Second-order bounds on the quadrupole moment Θ_zz of xenon difluoride

Xenon difluoride, XeF₂, is linear, in the order F–Xe–F along z. It has F–Xe = 1.99 Å. Ĥ is the Coulomb Hamiltonian of 10 electrons (34 more are frozen) in 10 orbitals: 2πg⁴ 6σg² 3πu⁴ of Hartree–Fock (RHF) in def2-TZVP (whose core potential replaces a further 28 electrons, not counted in the labels), and the span of their 5 most occupied MP2 natural virtuals. Its rounded integrals define a finite-basis problem, not the continuum one. Energies are in Eh, with totals counted from E(RHF) = −527.071 Eh. The Fock levels are 2πg −0.633, 6σg −0.545, 3πu −0.510, 5σu 0.180, 3πg 0.746 and 4πu 1.251. Percentages are uncertified weights of vectors in excitations i → a of the RHF determinant (only the largest are listed).

ψ is the lowest of 2584 ¹Ag states (in D₂h), and A is the quadrupole moment Θ_zz, ½Σq(3z² − r²) over all charges q, about the centre of nuclear charge (in ea₀²). Operators are projected on these states. Enclose ⟨A⟩ in ψ with a width quadratic in the error of the trial states φ: configuration interaction with at most a given number of unpaired electrons, the seniority. A sharp floor under the second level may be used. Bounds are rounded outwards. Widths are taken from the printed bounds; other table entries, intermediate steps and diagnostics use unrounded values.

As exceptions, shares of the width and ratios quoted in the text come from the printed numbers. The bound s on the sine of φ's angle to ψ is rounded up.

The one-electron matrix of A has the rounded eigenvalues −14 (×2), −13.12, −12.74 (×2), −6.4 (×2), −6.24, −2.66 (×2), and the nuclei and frozen electrons add 79.77. Filling the unrounded ones from either end with 5 pairs gives A₋ = −53.5 ≤ A ≤ A₊ = 31.1. The second ¹Ag level (91% 3πu² → 5σu²), rounded down, is β = 0.688. A verified Cholesky factorization of Ĥ − β plus a rank-one term proves that only ψ lies below it (this step needs the whole matrix, and is not timed below). Let E and a be the means in φ, r = (Ĥ − E)φ, σ = ‖r‖ and f = (A − a)φ. By Temple and Eckart, the sine of φ's angle to ψ is at most s = σ/√(σ² + (β − E)²).

For x ⊥ φ, subtracting [Ĥ, |x⟩⟨φ| − |φ⟩⟨x|] from A leaves ⟨A⟩ unchanged since ψ is an eigenstate (the hypervirial theorem). In φ, the mean becomes a′ = a − 2⟨r, x⟩ and the spread ρ = ‖f − Kx‖, where K is Ĥ − E projected off φ. Splitting ψ along and across φ then puts ⟨A⟩ between a′ ∓ 2sρ + s²(A∓ − a′ ∓ 2σ‖x‖), and solving Kx ≈ f removes the term linear in s.

Seniority 4 has E = −0.0775 and σ = 0.04540, so s = 0.04540/√(0.04540² + 0.7655²) ≈ 0.060. It has a = −10.659, ‖f‖ = 4.661 and ⟨r, f⟩ = 8.61×10⁻⁵. On f, K has mean 1.3780 and root mean square 1.4291, so the best multiple is x = (1.3780/1.4291²) f = 0.675 f, with ρ = 4.661×√(1 − (1.3780/1.4291)²) ≈ 1.24. With x minimizing ρ among m vectors f, Kf, …:
m | ms | ρ | ‖x‖ | a′ | 2sρ | lower | upper
0 | – | 4.66 | 0 | −10.659 | 0.552 | −11.4 | −9.9
1 | 22 | 1.24 | 3.15 | −10.659 | 0.146 | −10.96 | −10.36
2 | 35 | 0.525 | 3.48 | −10.659 | 0.0622 | −10.88 | −10.44
4 | 49 | 0.154 | 3.60 | −10.660 | 0.0182 | −10.83 | −10.49
8 | 69 | 0.0167 | 3.62 | −10.660 | 0.00197 | −10.82 | −10.51
16 | 100 | 0.000219 | 3.62 | −10.660 | 2.59×10⁻⁵ | −10.82 | −10.51

At m = 4 the bounds are −10.660 − 0.0182 − 0.00350×(42.84 + 0.33) and −10.660 + 0.0182 + 0.00350×(41.76 + 0.33). The two terms in ρ are then 11% of the width, against 74% at m = 0. The last x is 71% 2πg → 3πg, 15% 6σg² → 5σu² and 8.8% 3πu → 4πu, and its largest contributions to a′ − a are −0.0016 (2πg² 3πu → 3πg² 4πu), 0.0013 (2πg² 6σg → 5σu 3πg 4πu) and −0.00088 (2πg² 6σg 3πu → 5σu 3πg 4πu²).

Diagonalization gives −10.66, from which these errors are counted. Each row uses the first m within 15% of its best width, and the last column divides its width by 0.225, the distance from RHF's −10.885 to the uncertified true −10.660 (A₋ or A₊ marks a bound no better than that):
φ | dimension | σ | s | error of a | of the last a′ | width at m = 0 | m used | lower | upper | relative width
RHF | 1 | 0.435 | 0.535 | −0.23 | −0.23 | 36 | 1 | −26 | 4 | 130
seniority 0 | 252 | 0.347 | 0.435 | 0.041 | −0.068 | 26 | 1 | −21 | 0 | 93
seniority 2 | 532 | 0.346 | 0.434 | 0.035 | −0.066 | 25 | 1 | −21 | 0 | 93
seniority 4 | 1732 | 0.0454 | 0.0592 | 0.00045 | −0.00025 | 1.5 | 4 | −10.83 | −10.49 | 1.5
seniority 6 | 2332 | 0.0392 | 0.0512 | 0.0010 | −4.5×10⁻⁵ | 1.3 | 4 | −10.79 | −10.53 | 1.2

From seniority 0 to seniority 6, s falls 8.5-fold, the plain width 20-fold and the corrected one 81-fold. The RHF value, −10.885, is first excluded by seniority 4, and seniority 6 proves that correlation in this space raises ⟨A⟩ by 0.09 to 0.36 ea₀². ⟨A⟩ is negative, as seniority 4 is the first to prove. Of the uncertified shift, 0.225, changes of occupation (chiefly 2πg −0.020, 6σg −0.037, 3πu −0.017, 5σu +0.038 and 3πg +0.021) supply 0.231. The other −0.006 is off-diagonal, A_pq times the density matrix, with its largest terms from 3πu–4πu (4×0.987×(−0.00845) ≈ −0.033) and 2πg–3πg (4×2.12×0.00327 ≈ 0.028).